Temple's inequality for an exponential well

(a) A particle in three dimensions has H = −∇² + V with V = −4e^(−r) (ħ²/2m = 1). E₀ is its lowest energy. Enclose E₀ from the mean and variance of H in simple states, with a proved bound on the next level.
(b) As in (a), with V = −8e^(−r).

Bounds are rounded outwards (lower ones down, upper ones up), and energy variances are rounded up. Gaps and percentages come from the rounded numbers as printed.

(a) The ground state has no node, so work among s states. On u = rψ, with u(0) = 0, H acts as −u″ + Vu. Put z = 1 − e^(−r) ∈ (0, 1), so that z′ = 1 − z and V = 4z − 4.

Let E₁ be the bottom of the rest of the spectrum in this sector. The Hulthén potential V₀ = −4/z has levels eₙ = −(4 + (n + 1)²)²/(2n + 2)² while (n + 1)² < 4, and a continuum from −4. Since
  z(V − V₀ − 4) = 4 − 8z + 4z² = 4(1 − z)² ≥ 0
min–max gives E₁ ≥ −4 + 4 = 0.

If E₁ ≥ ρ, then (H − E₀)(H − ρ) ≥ 0, so a state of mean energy η < ρ and variance σ² gives Temple's bounds η − σ²/(ρ − η) ≤ E₀ ≤ η. Take ρ = 0.

For u = φ = z e^(−r/6), (H + 193/36)u = (4/(3z) + 4z)φ. Averaging over the normalized φ², ⟨zⁿ⁺¹⟩/⟨zⁿ⟩ = 3(n + 3)/(3n + 10), so ⟨1/z²⟩ = 14/9, ⟨1/z⟩ = 7/6, ⟨z⟩ = 9/10 and ⟨z²⟩ = 54/65. Then
  (u, (H + 193/36)u) = ⟨4/(3z) + 4z⟩ = 14/9 + 18/5 = 232/45
  ‖(H + 193/36)u‖² = ⟨16/(9z²) + 32/3 + 16z²⟩ = 224/81 + 32/3 + 864/65 = 140704/5265
so η = −193/36 + 232/45 = −37/180 and σ² = 140704/5265 − (232/45)² < 0.145. Thus E₀ ≥ −37/180 − 0.145/(37/180) = −6067/6660 > −0.9110.

For u = (1 + 6z/5)φ with φ = z e^(−r/2), Hu = (−2/(5z) + 67/20 − 83z/10 + 24z²/5)φ. Averaging over the normalized φ², ⟨zⁿ⁺¹⟩/⟨zⁿ⟩ = (n + 3)/(n + 4), so ⟨1/z²⟩ = 3, ⟨1/z⟩ = 3/2, ⟨z⟩ = 3/4, ⟨z²⟩ = 3/5, ⟨z³⟩ = 1/2 and ⟨z⁴⟩ = 3/7. Then
  ‖u‖² = ⟨1 + 12z/5 + 36z²/25⟩ = 1 + 9/5 + 108/125 = 458/125
  (u, Hu) = ⟨−2/(5z) + 287/100 − 107z/25 − 129z²/25 + 144z³/25⟩ = −3/5 + 287/100 − 321/100 − 387/125 + 72/25 = −289/250
  ‖Hu‖² = ⟨4/(25z²) − 67/(25z) + 1429/80 − 1189z/20 + 2021z²/20 − 1992z³/25 + 576z⁴/25⟩ = 12/25 − 201/50 + 1429/80 − 3567/80 + 6063/100 − 996/25 + 1728/175 = 559/1400
so η = (−289/250)/(458/125) = −289/916 and σ² = (559/1400)/(458/125) − (289/916)² < 0.00944. Thus E₀ ≥ −289/916 − 0.00944/(289/916) > −0.3455.

So −0.3455 ≤ E₀ ≤ −0.3155, a gap of 9.5% of the binding energy. Numerically (uncertified) E₀ ≈ −0.31668. On the same scale the lower bounds −0.9110 and −0.3455 miss it by 188% and 9.1%, and the upper bounds −0.2055 and −0.3155 by 35% and 0.37%. Weinstein's η − σ, which is first order in σ, gives only E₀ ≥ −0.4127 for the last state.

(b) Put z = 1 − e^(−r) ∈ (0, 1), so that z′ = 1 − z and V = 8z − 8.

The Hulthén potential V₀ = −5/z has levels eₙ = −(5 + (n + 1)²)²/(2n + 2)² while (n + 1)² < 5, and a continuum from −5. Since
  z(V − V₀ − 37/8) = 5 − 101z/8 + 8z² = 8(z − 101/128)² + 39/2048 ≥ 0
min–max gives E₁ ≥ −81/16 + 37/8 = −7/16.

Take ρ = −7/16.

For u = φ = z e^(−r/2), (H + 41/4)u = (2/z + 8z)φ. Averaging over the normalized φ², ⟨zⁿ⁺¹⟩/⟨zⁿ⟩ = (n + 3)/(n + 4), so ⟨1/z²⟩ = 3, ⟨1/z⟩ = 3/2, ⟨z⟩ = 3/4 and ⟨z²⟩ = 3/5. Then
  (u, (H + 41/4)u) = ⟨2/z + 8z⟩ = 3 + 6 = 9
  ‖(H + 41/4)u‖² = ⟨4/z² + 32 + 64z²⟩ = 12 + 32 + 192/5 = 412/5
so η = −41/4 + 9 = −5/4 and σ² = 412/5 − 9² = 7/5. Thus E₀ ≥ −5/4 − (7/5)/(−7/16 + 5/4) = −773/260 > −2.9731.

For u = (1 + 7z/4)φ with φ = z e^(−r), (H + 1)u = (−1/(2z) + 13/2 − 20z + 14z²)φ. Averaging over the normalized φ², ⟨zⁿ⁺¹⟩/⟨zⁿ⟩ = (n + 3)/(n + 5), so ⟨1/z²⟩ = 6, ⟨1/z⟩ = 2, ⟨z⟩ = 3/5, ⟨z²⟩ = 2/5, ⟨z³⟩ = 2/7 and ⟨z⁴⟩ = 3/14. Then
  ‖u‖² = ⟨1 + 7z/2 + 49z²/16⟩ = 1 + 21/10 + 49/40 = 173/40
  (u, (H + 1)u) = ⟨−1/(2z) + 45/8 − 69z/8 − 21z² + 49z³/2⟩ = −1 + 45/8 − 207/40 − 42/5 + 7 = −39/20
  ‖(H + 1)u‖² = ⟨1/(4z²) − 13/(2z) + 249/4 − 274z + 582z² − 560z³ + 196z⁴⟩ = 3/2 − 13 + 249/4 − 822/5 + 1164/5 − 160 + 42 = 23/20
so η = −1 + (−39/20)/(173/40) = −251/173 and σ² = (23/20)/(173/40) − (78/173)² < 0.0627. Thus E₀ ≥ −251/173 − 0.0627/(−7/16 + 251/173) > −1.5128.

So −1.5128 ≤ E₀ ≤ −1.4508, a gap of 4.3% of the binding energy. Numerically (uncertified) E₀ ≈ −1.45735. On the same scale the lower bounds −2.9731 and −1.5128 miss it by 104% and 3.8%, and the upper bounds −1.2500 and −1.4508 by 14% and 0.45%. Weinstein's η − σ, which is first order in σ, gives only E₀ ≥ −1.7013 for the last state.